Weighted clusters for the spin-1 bilinear-biquadratic model on a four-coordinated tetragonal net, J = (1, 1), b = −2

Spins 1 sit on an infinite four-coordinated tetragonal net. Its 3D cell has eight sites (A1 to A8), and A5(0,−2,−1) is A5 shifted by (0,−2,−1) cells. Each cell's 16 bonds form two symmetry classes:
class 1, J₁ = 1: A1–A2, A1–A5(0,−2,−1), A2–A8(1,−1,1), A3–A4, A3–A6(−1,−1,−1), A4–A7(0,0,1), A5–A8, A6–A7 (making chains)
class 2, J₂ = 1: A1–A3, A1–A3(0,−1,0), A2–A6, A2–A6(1,0,0), A4–A5, A4–A5(−1,0,0), A7–A8(−1,0,0), A7–A8(−1,−1,0) (making chains)
H = Σ J [Sᵢ·Sⱼ + b (Sᵢ·Sⱼ)²] counts each bond once, with b = −2 and ħ = 1. Bound the ground-state energy per site, e.

Bounds are rounded outwards (lower ones down, upper ones up), and a tiny safety margin can shift even round values. Unless stated otherwise, gaps and percentages come from the printed numbers.

Let c₁, c₂ be the means of ⟨S·S⟩ over each class and q₁, q₂ those of ⟨(S·S)²⟩ over each class. Then e = c₁ + c₂ − 2q₁ − 2q₂. One bond has S·S = −2, −1, 1 at total spin 0, 1, 2, with levels −10, −3, −1. Term by term, e ≥ −2 × 10 = −20.0000.

Any state bounds e from above. These repeat a unit along the given cell vectors, perhaps with commuting or disjoint gates on top, so that interval arithmetic can evaluate them on the infinite lattice.
optimized unit | repeated by | e ≤
eight unentangled spins | (1,0,0) (0,1,0) (0,0,1) | −10 + 10⁻⁶
one 8-site cluster | (1,0,0) (0,1,0) (0,0,1) | −10.6921
one 8-site cluster joined by two 3-site and one 2-site gate | (1,0,0) (0,1,0) (0,0,1) | −11.0548

For Anderson's cluster bound, spread one cell's total couplings, 8 for c₁, 8 for c₂, −16 for q₁ and −16 for q₂, over the matching terms in a cluster, to make an operator W. Averaged over its symmetry copies, ⟨W⟩ = 8e in the ground state, so e ≥ λ/8 for its lowest eigenvalue λ. The weights can be tuned, and other terms added with weights that cancel over equivalent places, since neither changes that average. These are five of 35 clusters tried with tuned weights, each the best trade-off of bound and simplicity in its size range, except IV, picked as a weaker contrast:
I, A1 with its four neighbours: A1, A3, A3(0,−1,0), A2, A5(0,−2,−1)
II, a class-2 bond with four of its six neighbours: A1, A3, A1(0,1,0), A3(0,−1,0), A4, A5(0,−2,−1)
III, a class-2 bond with its six neighbours: A1, A3, A2, A6(−1,−1,−1), A1(0,1,0), A3(0,−1,0), A4, A5(0,−2,−1)
IV, an octagon: A1, A2, A6(1,0,0), A7(1,0,0), A8, A5, A4, A3
V, a class-1 bond with its six neighbours and two further sites: A1, A2, A3, A6, A3(0,−1,0), A6(1,0,0), A5(0,−2,−1), A8(1,−1,1), A4(0,−1,0), A7(1,0,0)

The table has certified lower bounds on e, with the number of free weights in brackets. The gap is from a row's best bound to the best trial state's energy, relative to 5.7215, that state's depth below the infinite-temperature energy −16/3.
cluster | sites | bonds by class | equal weights | tuned weights | added pair terms | added four-site terms | gap | seconds
I | 5 | 2+2 | −12.1730 | none free | none free | none free | 20% | <0.1
II | 6 | 2+3 | −13.6902 | −13.5315 (2) | none free | none free | 43% | 0.2
III | 8 | 4+3 | −12.2988 | −12.1035 (4) | −12.0815 (8) | −12.0811 (14) | 18% | 1
IV | 8 | 4+4 | −13.7550 | none free | none free | none free | 47% | 0.1
V | 10 | 5+4 | −13.1268 | −12.0361 (6) | −11.9305 (14) | not run | 15% | 30
On V, tuned weights close 53% of the gap from −13.1268 and added pair terms 5.1%. The 5 sites of I beat the 8 of IV by 1.582.

Number the sites of III from 1 to 8. Each row's terms share its weight evenly.
for | terms | equal weight | mean in a ground state of that W | tuned weight
c₁ | 1–3, 2–4 | 4 | −1.109 | 4
c₁ | 1–8, 2–7 | 4 | −1.109 | 4
c₂ | 1–2 | 8/3 | −0.808 | 8
c₂ | 1–6, 2–5 | 16/3 | −1.392 | 0
q₁ | 1–3, 2–4 | −8 | 2.413 | −8
q₁ | 1–8, 2–7 | −8 | 2.413 | −8
q₂ | 1–2 | −16/3 | 2.051 | −5.4
q₂ | 1–6, 2–5 | −32/3 | 2.850 | −10.6
Equal weights let q₂ be 2.051 on 1–2 but 2.850 on the equivalent 1–6. Tuning gives these two terms the weights −5.4 and −5.3, and both means become 2.454 in a mixture of the tuned W's lowest states. For total Sᶻ = 0, 1, 2, 3, 4, W's lowest levels are −96.8276, −96.1322, −94.8633, −92.8464, −90.5617, and no other sector goes below the least of them. With these rounded weights, interval Cholesky factorization proves W ≥ −96.8276, so e ≥ −12.1035.

That optimum still tells apart operators that the lattice makes equivalent. Added terms equalize the sets (a) and (b) in turn, each the best of up to four tried, using two of the four further free weights.
set | added terms | mean just before its turn | weight
(a) | S·S on 1–4, 2–3 | 0.869 | −2.6
(a) | S·S on 5–7, 6–8 | 0.922 | 2.6
(b) | S·S on 1–7, 2–8 | 0.860 | −2.6
(b) | S·S on 3–6, 4–5 | 0.893 | 2.6
The eight earlier weights are now 4, 4, 3.4, 4.6, −8, −8, −8.4, −7.6. With this rounding, W ≥ −96.6522, so e ≥ −12.0816, a gain of 0.0219. With unrounded weights, the two steps bring 73% and 27% of the gain. The table's −12.0815 comes from a separate certificate, with all eight free weights tuned to seven decimals.

The best lower bound is the table's entry for V with added pair terms, whose certificate isn't printed. So −11.9305 ≤ e ≤ −11.0548, which is 1.0548 to 1.9305 below the unentangled state's −10.
uncertified mean | optimum of cluster V | best trial state | difference × coefficient in e
c₁ | −1.1007 | −1.0768 | 0.0239
c₂ | −1.1518 | −1.0319 | 0.1199
q₁ | 2.3912 | 2.2690 | 0.2444
q₂ | 2.4477 | 2.2041 | 0.4872
The last column adds up to 0.8754, which differs from cluster V's gap of 0.8757 owing to rounding.

Retuning cluster III, without added terms, at other values of b gives these bounds, beside its uncertified means:
b | e ≥ | c₁ | c₂ | q₁ | q₂
−3.5 | −19.4973 | −1.10 | −1.08 | 2.47 | 2.48
−3 | −17.0256 | −1.12 | −1.09 | 2.47 | 2.47
−2.5 | −14.5603 | −1.14 | −1.12 | 2.46 | 2.46
−1.5 | −9.6587 | −1.18 | −1.17 | 2.43 | 2.44
−1 | −7.2320 | −1.21 | −1.20 | 2.41 | 2.42
0 | −2.5001 | −1.25 | −1.25 | 2.29 | 2.29
Used as a trial state at another b, the original ground state has energy e + (q₁ + q₂)(b + 2), which can't be below that row's bound. Since e ≤ −11.0548, b = 0 gives q₁ + q₂ ≥ (−2.5001 + 11.0548)/2 ≥ 4.277 and b = −3.5 gives q₁ + q₂ ≤ (−19.4973 + 11.0548)/(−1.5) ≤ 5.629.